Three strictly correlated electrons in a dome-shaped cloud

In continuous three-dimensional space, three electrons have a density ρ ∝ √(1 − r²/4) for r < 2. Pairs at distance d repel with w = exp(−d/2)/d. V is the least mean repulsion of any plan, a joint distribution of the 3 positions with density ρ.

Bounds on V are rounded outwards (lower ones down, upper ones up), and percentages come from the printed numbers.

A first bound uses only ∫r²ρ = 3·2 = 6. As Σ_{i<j} d² = 3Σ|r_i|² − |Σr_i|², the mean d² of the 3 pairs is at most 1·6 = 6, and since w is falling and convex in d², V is at least 3 times w at that d²: V ≥ 0.359.

Upper bounds. The mean number N(r) within r is 1, 2 at r = 1.21, 1.59. Cut ρ into 1200 thin shells of equal weight, deal them into 400 equally likely configurations, optimize each one's angles and rotate it at random. Placing electrons at N(r) = t, 1 + t, 2 + t for 0 < t < 1 gives V ≤ 0.417811, the zigzag t, 2 − t, 2 + t gives 0.406277, and annealing the deal gives 0.400897 (4 s).

Lower bounds. Suppose w ≥ g = u(r) + u(r′) + Σ_{l≤L} K_l(r, r′) P_l(cos θ) at all radii and mutual angles θ, where each kernel K_l is positive semidefinite. Summed over all pairs and self-pairs, its term is a sum of squared multipole moments, which average at least those of ρ (zero for l > 0). So V ≥ 2∫ρu + ½∬ρρK₀ − ½Σ∫ρK_l(r, r). A semidefinite program finds g in 16 radial splines, and interval arithmetic checks it everywhere, lowering it slightly where needed. Gaps to the best plan are relative to its repulsion:
L | unknowns | V ≥ | gap | time | g at r = r′ = 1.4
0 | 136 | 0.301211 | 25% | 4 s | 0.088
1 | 272 | 0.400753 | 0.036% | 4 s | 0.171 + 0.096 cos θ
2 | 408 | 0.400757 | 0.035% | 5 s | 0.171 + 0.097 cos θ
3 | 544 | 0.400765 | 0.033% | 5 s | 0.171 + 0.096 cos θ
Terms of g under 0.0005 in size are left out.

So 0.400765 ≤ V ≤ 0.400897. What follows is uncertified.

The bound's derivative approximates the Kantorovich potential v = δV/δρ; a trap −v would balance the repulsion. The last three columns are averages over the best plan, for an electron at r and for the count within r:
r | N(r) | ρ | v − v(1.9) | outward force | distance to nearest neighbour | count's variance
0.69 | 0.20 | 0.14 | 0.266 | 0.22 | 2.2 | 0.16
1 | 0.59 | 0.13 | 0.195 | 0.24 | 2.1 | 0.24
1.2 | 0.97 | 0.12 | 0.148 | 0.23 | 2.2 | 0.14
1.3 | 1.21 | 0.12 | 0.125 | 0.23 | 2.2 | 0.16
1.4 | 1.46 | 0.11 | 0.102 | 0.22 | 2.2 | 0.33
1.5 | 1.74 | 0.10 | 0.0805 | 0.22 | 2.2 | 0.53
1.6 | 2.03 | 0.091 | 0.0593 | 0.21 | 2.3 | 0.65
1.7 | 2.32 | 0.080 | 0.0388 | 0.20 | 2.3 | 0.65
1.9 | 2.85 | 0.047 | 0 | 0.18 | 2.2 | 0.28

How closely the rounded series for g follow w at r = r′ = 1.4:
θ | w | L = 1 | L = 2 | L = 3
15° | 2.279 | 0.264 | 0.265 | 0.264
30° | 0.960 | 0.254 | 0.255 | 0.254
45° | 0.546 | 0.239 | 0.240 | 0.239
60° | 0.355 | 0.219 | 0.220 | 0.219
75° | 0.250 | 0.196 | 0.196 | 0.196
90° | 0.188 | 0.171 | 0.171 | 0.171
105° | 0.148 | 0.146 | 0.146 | 0.146
120° | 0.123 | 0.123 | 0.123 | 0.123
150° | 0.096 | 0.088 | 0.087 | 0.088
180° | 0.088 | 0.075 | 0.074 | 0.075

Each program's dual is a relaxed pair distribution. In any plan 3 + 2⟨Σ_{i<j} P_l(cos θ)⟩ is a mean square, but these distributions need to keep it nonnegative only for l ≤ L:
l | L = 1 | L = 2 | L = 3 | plan
1 | 0.02 | 0.02 | 0.02 | 0.01
2 | 2.3 | 2.3 | 2.3 | 2.3
3 | 6 | 6 | 6 | 5
4 | 1.4 | 1.4 | 1.4 | 1.4
5 | 2.5 | 2.5 | 2.5 | 2.5
6 | 5 | 5 | 5 | 5

Some of the plan's configurations, as radii and angles from the outermost, with their repulsion before rounding:
1.9 at 0°, 1.9 at 114°, 0.55 at 123°: repulsion 0.365
1.7 at 0°, 1.6 at 113°, 0.79 at 121°: repulsion 0.395
1.7 at 0°, 1.4 at 113°, 0.95 at 118°: repulsion 0.406
1.6 at 0°, 1.3 at 115°, 1.1 at 118°: repulsion 0.413
1.6 at 0°, 1.3 at 117°, 1.2 at 118°: repulsion 0.417